How low can the lattice energy of rigid-ion NaNbN₂ be, over all crystal structures?

Ions are modelled as classical hard spheres with central point charges: Na⁺ of radius 1 Å, Nb⁵⁺ of radius 0.65 Å and N³⁻ of radius 1.45 Å. Two ions that don't overlap have the energy Z_i Z_j/r, with r in Å, so the unit is e²/(4πε₀ Å), about 14.4 eV. The radii only define a model, which needn't reproduce a real compound. Bound E₀, the infimum of the Ewald energy per formula unit over all periodic arrangements with the composition NaNbN₂, at any density and with any cell.

Bounds are rounded outwards (lower ones down, upper ones up). Gaps come from the printed bounds.

Onsager spreads each charge over its ion's surface. By Newton's theorem no pair energy changes, and the total with the self-energies Z²/(2R) is a nonnegative field energy. So E₀ ≥ −(1/1 + 25/0.65 + 18/1.45)/2 ≈ −(1 + 38.4615 + 12.4138)/2 ≥ −25.94. Shells of like sign may overlap, since that only lowers their repulsion. So the cations' shells can grow by δ if the anions' shrink by δ. The best δ solves 1/(1 + δ)² + 25/(0.65 + δ)² = 18/(1.45 − δ)², and δ = 0.49 gives E₀ ≥ −(1/1.49 + 25/1.14 + 18/0.96)/2 ≈ −(0.6711 + 21.9298 + 18.75)/2 ≥ −20.68.

The contact distances are Na–Na 2, Na–Nb 1.65, Na–N 2.45, Nb–Nb 1.3, Nb–N 2.1, N–N 2.9, and the radius ratios are 0.69 and 0.45. Each structure type (or its antitype) below has its free parameters tuned within a range and is shrunk until ions touch. Only the nearest shells are listed.
type | N around Na | N around Nb | touching, to 0.5% | volume (Å³) | E, at most
α-NaFeO₂ (c/a = 5.66) | 6 at 2.45, 6 at 3.90 | 6 at 2.10, 6 at 3.70 | Na–N, Nb–N, N–N | 45.9 | −16.75
chalcopyrite (c/a = 2.1) | 4 at 2.45, 4 at 4.00 | 4 at 2.10, 4 at 4.20 | Na–N, Nb–N | 71.2 | −15.92
γ-LiFeO₂ (c/a = 2.14) | 4 at 2.45, 2 at 3.05 | 2 at 2.10, 4 at 2.45 | Na–N, Nb–N, N–N | 59.6 | −15.72
The first is R-3m (hexagonal axes) with a = 3.040 and c/a = 5.659, Na at (0, 0, 0), Nb at (0, 0, 1/2), N at (0, 0, 0.234).
The α-NaFeO₂ type lies 3.93 above the better smearing bound. No shells overlap in it, so all of that is field energy.

More generally, replace each pair energy by a smooth h_ij(r) that is no larger beyond contact. If the matrix of Fourier transforms ĥ_ij(k) is positive semidefinite, the sum of h over all pairs and self-pairs is a sum of squares over k, so E₀ ≥ −[h_NaNa(0) + h_NbNb(0) + 2h_NN(0)]/2. A semidefinite program takes h_ij as a Gaussian-smoothed pair energy plus a polynomial in r² times a Gaussian, and interval arithmetic verifies it. Its dual is the relaxed optimum, a set of neighbour shells (uncertified, and counted only above 0.02 neighbours) that no crystal need have. Gaps are relative to the best lattice energy found.
method | N touching Na | N touching Nb | h_NaNa(0), h_NbNb(0), h_NN(0) | lower bound | gap | seconds (per Gaussian width)
ionic radii | – | – | 1.000, 38.462, 6.207 | −25.94 | 55% | –
shifted radii | – | – | 0.671, 21.930, 9.375 | −20.68 | 23% | –
degree 3 | 1.72 | 8.49 | 0.572, 17.459, 9.317 | −18.34 | 9.5% | 1.2
degree 7 | 1.36 | 7.62 | 0.535, 16.519, 9.336 | −17.87 | 6.7% | 2.9
degree 15 | 1.38 | 7.49 | 0.537, 16.576, 9.258 | −17.82 | 6.4% | 4.7
degree 23 | 1.38 | 7.49 | 0.537, 16.577, 9.256 | −17.82 | 6.4% | 8.8
So −17.82 ≤ E₀ ≤ −16.75.

nearest shells | relaxed optimum | α-NaFeO₂ type
Na around Na | 7.2 at 7.20, 20.7 at 8.49 | 6 at 3.04, 6 at 5.27
Nb around Na | 2.16 at 3.65, 3.93 at 5.83 | 6 at 3.36, 6 at 4.53
N around Na | 1.38 at 2.45, 1.96 at 4.07 | 6 at 2.45, 6 at 3.90
Nb around Nb | 12.5 at 3.30, 1.09 at 4.08 | 6 at 3.04, 6 at 5.27
N around Nb | 7.49 at 2.10, 12.7 at 3.69 | 6 at 2.10, 6 at 3.70
N around N | 12.2 at 2.90, 10.6 at 4.34 | 3 at 2.91, 6 at 3.04
Without the hard cores between like charges, the bound falls to −18.46, and the optimum has N–N pairs at 2.52.